An electron in a layer with image forces, an electric field and a magnetic field: hypervirial bounds

In effective atomic units, H = −½ d²/dz² − 0.25/z + 0.1z + 0.03125z² acts in the 1D continuum region 0 < z < 6, with ψ = 0 on both walls. The 1/z term is the attraction to an image charge. The electric force is 0.1, towards the left wall. A magnetic field B = 0.25 lies in the plane of the walls, and the momentum along them centres its parabola at z = 0. Use moments of the density to locate E, the lowest level, and its force on the wall at z = R = 6, meaning −∂E/∂R at fixed potential.

Bounds, including intermediate ones, are rounded outwards (lower ones down, upper ones up), and the e at which the search starts is rounded down. Gaps come from the printed numbers.

With z = 6x and e = 72E, u = ψ obeys −u″ + Qu = eu, where Q = −3/x + (216/5)x + 81x². Let ∫u² dx = 1 and w = u′(1)². For g(0) = 0, the commutator with g∂ + ∂g gives ⟨Dg⟩ = g(1)w, where Dg = ½g‴ + 2(e − Q)g′ − Q′g. So
  g = x: w = 2e + 3⟨1/x⟩ − (648/5)⟨x⟩ − 324⟨x²⟩
  g = x²: w = 4e⟨x⟩ + 9 − 216⟨x²⟩ − 486⟨x³⟩
  g = x³: w = 6e⟨x²⟩ + 3 + 15⟨x⟩ − (1512/5)⟨x³⟩ − 648⟨x⁴⟩
  g = x⁴: w = 8e⟨x³⟩ + 12⟨x⟩ + 21⟨x²⟩ − (1944/5)⟨x⁴⟩ − 810⟨x⁵⟩
  g = x⁵: w = 10e⟨x⁴⟩ + 30⟨x²⟩ + 27⟨x³⟩ − (2376/5)⟨x⁵⟩ − 972⟨x⁶⟩
  g = x⁶: w = 12e⟨x⁵⟩ + 60⟨x³⟩ + 33⟨x⁴⟩ − (2808/5)⟨x⁶⟩ − 1134⟨x⁷⟩
  g = x⁷: w = 14e⟨x⁶⟩ + 105⟨x⁴⟩ + 39⟨x⁵⟩ − 648⟨x⁷⟩ − 1296⟨x⁸⟩
If Dg > 0 inside and g(1) ≤ 0, the two sides have opposite signs, so no level has that e. Dg is linear in e, so checking two energies excludes all between. The windows below are placed knowing the levels, from local-energy bounds.

The terms 0.1z + 0.03125z² are at least 0. Removing the wall at z = 6 lowers every level, to the Coulomb level n = 1, so E ≥ −0.25²/(2·1²) = −0.03125. The search therefore starts at e = −3.

g = x − 8x² + 18x³ − 14x⁴ has g(1) = −3 and
  x·Dg = e(2x − 32x² + 108x³ − 112x⁴) + 3 − 18x − (138/5)x² + 1110x³ − (7776/5)x⁴ − (31104/5)x⁵ + 11340x⁶.
At e = −3 that is 3 − 24x + (342/5)x² + 786x³ − (6096/5)x⁴ − (31104/5)x⁵ + 11340x⁶, which stays above 1.8 on 0 < x < 1, coming closest near x = 0.08.
At e = 13 that is 3 + 8x − (2218/5)x² + 2514x³ − (15056/5)x⁴ − (31104/5)x⁵ + 11340x⁶, which stays above 0.76 on 0 < x < 1, coming closest near x = 0.17.
This excludes −3 ≤ e ≤ 13.

g = x − 9x² + 23x³ − 21x⁴ + 5x⁶ has g(1) = −1 and
  x·Dg = e(2x − 36x² + 138x³ − 168x⁴ + 60x⁶) + 3 − 12x − (183/5)x² + 1179x³ − (11406/5)x⁴ − (32871/5)x⁵ + 17010x⁶ − 2808x⁷ − 5670x⁸.
At e = 13 that is 3 + 14x − (2523/5)x² + 2973x³ − (22326/5)x⁴ − (32871/5)x⁵ + 17790x⁶ − 2808x⁷ − 5670x⁸, which stays above 0.95 on 0 < x < 1, coming closest near x = 0.42.
At e = 17 that is 3 + 22x − (3243/5)x² + 3525x³ − (25686/5)x⁴ − (32871/5)x⁵ + 18030x⁶ − 2808x⁷ − 5670x⁸, which stays above 0.21 on 0 < x < 1, coming closest near x = 0.42.
This excludes 13 ≤ e ≤ 17.

g = −4x² + 35x³ − 113x⁴ + 174x⁵ − 130x⁶ + 38x⁷ has g(1) = 0 and
  x·Dg = e(−16x² + 210x³ − 904x⁴ + 1740x⁵ − 1560x⁶ + 532x⁷) + 69x − 831x² + 3711x³ − 11742x⁴ + (104772/5)x⁵ + (51636/5)x⁶ − 96120x⁷ + 122796x⁸ − 49248x⁹.
At e = 44 that is 69x − 1535x² + 12951x³ − 51518x⁴ + (487572/5)x⁵ − (291564/5)x⁶ − 72712x⁷ + 122796x⁸ − 49248x⁹, which stays above 0.31x on 0 < x < 1, coming closest near x = 0.39.
At e = 48 that is 69x − 1599x² + 13791x³ − 55134x⁴ + (522372/5)x⁵ − (322764/5)x⁶ − 70584x⁷ + 122796x⁸ − 49248x⁹, which stays above 0.23x on 0 < x < 1, coming closest near x = 0.13.
This excludes 44 ≤ e ≤ 48.

Local-energy bounds show that the lowest level is the only one between e = 17 and 44, with the next Δ ≈ 48.0 higher. For each degree of g, linear programs extend chains of excluded windows inwards from those two values until the steps become small, each aimed part of the way to the known level and checked exactly. On what is left, any g with g(1) = 1 puts w between the extremes of Dg.
degree | new windows | e ≥ | e ≤ | gap/Δ | w ≥ | w ≤ | seconds
4 | 1 | 17 | 44 | 0.56 | – | – | 0.05
6 | 2 | 20 | 44 | 0.50 | 0.0 | 2.1 | 0.1
8 | 8 | 28.4 | 35.5 | 0.15 | 0.00 | 0.83 | 0.2
10 | 8 | 29.0 | 34.0 | 0.10 | 0.00 | 0.43 | 0.3
12 | 20 | 29.4 | 30.9 | 0.031 | 0.00 | 0.26 | 0.7
14 | 12 | 29.52 | 30.46 | 0.020 | 0.167 | 0.222 | 0.6
16 | 10 | 29.55 | 30.20 | 0.014 | 0.189 | 0.209 | 0.7
The best of these give 0.4104 ≤ E ≤ 0.4195, and the force w/(2R³) = w/432 lies between 0.000437 and 0.000484.

The eigenfunction has e ≈ 29.6582, ⟨1/x⟩ ≈ 4.47161, ⟨x⟩ ≈ 0.295742 and ⟨x²⟩ ≈ 0.105581 (uncertified), so the first relation reads w ≈ 59.3164 + 13.4148 − 38.3282 − 34.2082 ≈ 0.19.